Three spin-½ fermions in a triple well, in one dimension

Three spin-½ fermions (ħ = m = 1) move in the continuum on the whole line, in the potential v(x) = −5 exp(−(x + 2.25)²) − 5 exp(−(x − 0.25)²) − 5 exp(−(x − 2.25)²). They have the Rydberg-dressed repulsion w(r) = 0.5/[1 + (r/2)⁶]. E is the lowest doublet, and E′ the lowest quartet.

Bounds, including those on v and orbital energies, are rounded outwards (lower ones down, upper ones up). Gaps come from the printed numbers.

Cutting the line at ±6 with Neumann conditions can only lower E, and v ≥ −0.001 outside. With one, two or three particles out there, their repulsion dropped and the rest bounded as below, the energy is at least −7.977 − 0.001 = −7.978, −4.192 − 2 × 0.001 = −4.194 or −3 × 0.001 = −0.003. So a lower bound for |x| < 6 holds on the whole line, up to −7.978.

Inside the cuts, orbitals 1 to 4 have energies of at least −4.192, −3.711, −3.587, −2.118. Dropping w gives E ≥ −2 × 4.192 − 3.711 = −12.095.

A preliminary trial state gives E ≤ −11.51. Bazley's inequality w ≥ P[P(w + c)⁻¹P]⁻¹P − c holds for any projection P and shift c > 0. If P keeps the orbital products with energy under the cutoff −11.51 + 3c, all others stay at or above −11.51, and a finite matrix gives the bound. Projected singly, the pairs in the orbitals (1,1,2), even or odd under exchange, would trade means for harmonic means:
pair | number | ⟨w⟩ | 1/⟨1/(w + 0.5)⟩ − 0.5
(1,1) even | 1 | 0.427 | 0.404
(1,2) odd | 1.5 | 0.191 − 0.042 ≈ 0.149 | 0.113
(1,2) even | 0.5 | 0.191 + 0.042 ≈ 0.233 | 0.171
First order is about −12.095 + 0.427 + 1.5 × 0.149 + 0.5 × 0.233 ≈ −11.328. The cutoff −10.01 keeps eleven doublets and gives −11.524. The best trial state's main configurations in the first eight orbitals have these uncertified weights.
orbitals | energy | in that matrix's lowest state | in the best trial state
(1,1,2) | −2 × 4.192 − 3.711 = −12.095 | 0.7278 | 0.7249
(1,1,3) | −2 × 4.192 − 3.587 = −11.971 | 0.2454 | 0.2460
(1,2,3) | −4.192 − 3.711 − 3.587 = −11.490 | 0.0151 | 0.0176
(1,2,2) | −4.192 − 2 × 3.711 = −11.614 | 0.0028 | 0.0031
(2,3,3) | −3.711 − 2 × 3.587 = −10.885 | 0.0037 | 0.0026
(2,2,3) | −2 × 3.711 − 3.587 = −11.009 | 0.0026 | 0.0020
(1,3,3) | −4.192 − 2 × 3.587 = −11.366 | 0.0011 | 0.0013
all others | – | 0.0015 | 0.0025

Rayleigh–Ritz with walls at ±6 gives upper bounds, and gaps are relative to w's effect, 0.585.
c | cutoff | Neumann states | lower | upper | gap | time
0.5 | −10.01 | 11 | −11.524 | −11.507 | 2.9% | 30 ms
1 | −8.51 | 29 | −11.5125 | −11.5098 | 0.46% | 30 ms
2 | −5.51 | 127 | −11.51079 | −11.51031 | 0.082% | 40 ms
3 | −2.51 | 330 | −11.510499 | −11.510420 | 0.014% | 80 ms
5 | 3.49 | 1018 | −11.510452 | −11.510434 | 0.0031% | 0.49 s
So −11.510452 ≤ E ≤ −11.510434. Removing particles in turn (the least spin is lowest, by Lieb–Mattis) leaves two particles in [−7.97631, −7.97630], costing 3.534124 to 3.534152, then one particle in [−4.19186, −4.19185], costing 3.78444 to 3.78446.

The same method encloses the other state.
state | bound without w (inside the cuts) | main orbitals and weight | lower | upper | minus E
lowest quartet | −11.490 | (1,2,3), 99% | −11.0338743 | −11.0338652 | [0.4765597, 0.4765868]

Other repulsions give:
w | E | E′ − E
0.05/[1 + (r/2)⁶] | [−12.02290, −12.02288] | [0.58034, 0.58037]
0.125/[1 + (r/2)⁶] | [−11.92776, −11.92774] | [0.55474, 0.55477]
0.25/[1 + (r/2)⁶] | [−11.78256, −11.78253] | [0.52411, 0.52416]
0.75/[1 + (r/2)⁶] | [−11.25072, −11.25055] | [0.43533, 0.43555]